Free energy of the Ising antiferromagnet in a field on the Cairo pentagonal lattice

The infinite Cairo pentagonal lattice has sites A to F in each cell (x,y). The bonds are A–B, A–C, A–E(0,−1), B–C(1,0), B–D, B–F(0,−1), C–E, D–E, D–F, E–F(−1,0) and their translates, where a bare letter means cell 0. Each site has a spin + or −, and δᵢⱼ is 1 for equal spins and 0 otherwise, while uᵢ is 1 for + and 0 for −. The Boltzmann weight has a factor (2/3)^δᵢⱼ for each bond and (4/3)^uᵢ for each site. Up to a shift of the energy's zero, that is H = −ΣJσᵢσⱼ − hΣσᵢ with βJ = −0.203 and βh = 0.144. Z sums these weights on a box of N sites with free boundaries. Bound p = lim (ln Z)/N, which is −βf per site.

Bounds are rounded outwards (lower ones down, upper ones up). Gaps and percentages come from the printed numbers.

Give the states +, − independent probabilities (5/9, 4/9) on A, C, D and F; (6/11, 5/11) on B and E. By Gibbs–Bogoliubov, p is at least any state's entropy plus its mean log weight, here 0.6876 + 0.8421 ln(2/3) + 0.5522 ln(4/3), so p ≥ 0.5050.

Order the sites by y, then x, then letter, and write the weight as a product of one factor W per site, which depends on that site and on a few earlier ones, its shield. Summing over the last site turns its W into a number R(shield), and so on backwards, so each site multiplies Z by between min R and max R. Moving a positive factor from some sites in one W to their translates in another leaves p unchanged, and can make R more even. Each site is numbered 0, and its shield 1, 2, … is the first k of its list, but always includes those before the semicolon, with which it interacts.
A: E(0,−1); F(0,−1), B(−1,0), F(−1,0), E(1,−1), F(1,−1), E(2,−1), E(−1,0), F(2,−1)
B: A, F(0,−1); F(−1,0), E(1,−1), F(1,−1), B(−1,0), E(2,−1), F(2,−1), E(−1,0)
C: A, B(−1,0); F(−1,0), B, E(−1,0), F(1,−1), E(1,−1), F(−2,0), E(2,−1)
D: B; F(−1,0), C, F(1,−1), E(1,−1), E(−1,0), E(2,−1), F(2,−1), F(−2,0)
E: D, C, F(−1,0); E(−1,0), B, F(1,−1), E(1,−1), F(−2,0), E(−2,0)
F: D; E, B, F(1,−1), E(1,−1), F(−1,0), E(2,−1), E(−1,0), F(2,−1)

With nothing moved, only the sites that interact with site 0 matter.
A: W = (2/3)^δ₀₁ · (4/3)^u₀, so R(+) = 8/9 + 1 = 17/9, R(−) = 4/3 + 2/3 = 2.
B: W = (2/3)^(δ₀₁ + δ₀₂) · (4/3)^u₀, so R(++) = 16/27 + 1 = 43/27, R(+−) = R(−+) = 8/9 + 2/3 = 14/9, R(−−) = 4/3 + 4/9 = 16/9.
C: W = (2/3)^(δ₀₁ + δ₀₂) · (4/3)^u₀, so R(++) = 16/27 + 1 = 43/27, R(+−) = R(−+) = 8/9 + 2/3 = 14/9, R(−−) = 4/3 + 4/9 = 16/9.
D: W = (2/3)^δ₀₁ · (4/3)^u₀, so R(+) = 8/9 + 1 = 17/9, R(−) = 4/3 + 2/3 = 2.
E: W = (2/3)^(δ₀₁ + δ₀₂ + δ₀₃) · (4/3)^u₀, so R(+++) = 32/81 + 1 = 113/81, R(++−) = R(+−+) = R(−++) = 16/27 + 2/3 = 34/27, R(+−−) = R(−+−) = R(−−+) = 8/9 + 4/9 = 4/3, R(−−−) = 4/3 + 8/27 = 44/27.
F: W = (2/3)^δ₀₁ · (4/3)^u₀, so R(+) = 8/9 + 1 = 17/9, R(−) = 4/3 + 2/3 = 2.
Hence 17/9 × 14/9 × 14/9 × 17/9 × 34/27 × 17/9 ≤ e^(6p) ≤ 2 × 16/9 × 16/9 × 2 × 44/27 × 2, and 0.503 ≤ p ≤ 0.620.

At k = 1, move factors from 1 of A to 0 of E; 1 of B to 0 of A; 2 of B to 0 of F; 1 of C to 0 of A; 2 of C to 0 of B; 1 of D to 0 of B; 2 of E to 0 of C; 1 of E to 0 of D; 3 of E to 0 of F and 1 of F to 0 of D.
A: W = (2/3)^δ₀₁ · (4/3)^u₀ · (24/23)^u₁ · (24/25)^u₀ · (20/21)^u₀, so R(+) = 0.8480 + 1.0435 ≈ 1.892, R(−) = 1.219 + 0.667 = 1.886.
B: W = (2/3)^(δ₀₁ + δ₀₂) · (4/3)^u₀ · (25/24)^(u₁ + u₂) · (20/21)^u₀ · (23/24)^u₀, so R(++) = 0.587 + 1.085 = 1.672, R(+−) = R(−+) = 0.8451 + 0.6944 ≈ 1.540, R(−−) = 1.217 + 0.444 = 1.661.
C: W = (2/3)^(δ₀₁ + δ₀₂) · (4/3)^u₀ · (21/20)^(u₁ + u₂) · (21/22)^u₀, so R(++) = 343/550 + 441/400 = 1519/880, R(+−) = R(−+) = 49/55 + 7/10 = 35/22, R(−−) = 14/11 + 4/9 = 170/99.
D: W = (2/3)^δ₀₁ · (4/3)^u₀ · (24/23)^u₁ · (21/22)^u₀ · (22/23)^u₀, so R(+) = 448/529 + 24/23 = 1000/529, R(−) = 28/23 + 2/3 = 130/69.
E: W = (2/3)^(δ₀₁ + δ₀₂ + δ₀₃) · (4/3)^u₀ · (23/24)^u₀ · (22/21)^(u₁ + u₂ + u₃), so R(+++) = 0.435 + 1.150 = 1.585, R(++−) = R(+−+) = R(−++) = 0.623 + 0.732 = 1.355, R(+−−) = R(−+−) = R(−−+) = 0.892 + 0.466 = 1.358, R(−−−) = 1.278 + 0.296 = 1.574.
F: W = (2/3)^δ₀₁ · (4/3)^u₀ · (24/25)^u₀ · (21/22)^u₀ · (23/22)^u₁, so R(+) = 0.852 + 1.045 = 1.897, R(−) = 1.22182 + 0.66667 ≈ 1.888.
Hence, rounding outwards, 1.885 × 1.539 × 35/22 × 130/69 × 1.354 × 1.888 ≤ e^(6p) ≤ 1.892 × 1.672 × 1519/880 × 1000/529 × 1.586 × 1.898, and 0.516 ≤ p ≤ 0.573.

Next, arbitrary moved factors are optimized for each side separately, the lower one by a local search. The upper bound is then the Markov entropy decomposition, which replaces the entropy per site by that of a site given its shield. Gaps are relative to Δ = p − 0.4991, the gain over uniformly random states, which is 0.0395 at the midpoint of the best bounds.
k | shield states | p ≥ | p ≤ | gap/Δ | time
1 | 22 | 0.521 | 0.571 | 127% | 0.2 s
2 | 28 | 0.526 | 0.554 | 71% | 0.2 s
3 | 48 | 0.5353 | 0.5417 | 16% | 0.3 s
4 | 96 | 0.5378 | 0.5394 | 4.1% | 0.3 s
5 | 192 | 0.53835 | 0.53888 | 1.3% | 0.4 s
6 | 384 | 0.538606 | 0.538643 | 0.094% | 0.6 s
7 | 768 | 0.538614 | 0.538635 | 0.053% | 1 s
8 | 1,536 | 0.5386203 | 0.5386286 | 0.021% | 5 s
9 | 3,072 | 0.53862417 | 0.53862491 | 0.0019% | 23 s

The Bethe approximation, 0.53882, lies 0.49% of Δ above the best upper bound. At k = 6, the upper bound is 0.620 with nothing moved, 0.5702 with one-site factors, 0.538966 with pairs, 0.538647 with triples and 0.538643 with four-site factors, as with all factors.

The local distribution that attains the k = 9 upper bound has, uncertified, ⟨δᵢⱼ⟩ = 0.406 and ⟨uᵢ⟩ = 0.540, against 0.505 and 0.552 in the product state. With the weight (4/3)^(uᵢ) changed to w^(uᵢ), the bounds on p are these.
w | product state ≥ | k = 6 ≥ | k = 6 ≤
11/10 | 0.403 | 0.437331 | 0.437370
6/5 | 0.448 | 0.482506 | 0.482544
5/4 | 0.470 | 0.504060 | 0.504098
4/3 | 0.505 | 0.538606 | 0.538643
3/2 | 0.570 | 0.603133 | 0.603168
5/3 | 0.630 | 0.662472 | 0.662505
5/2 | 0.875 | 0.905001 | 0.905023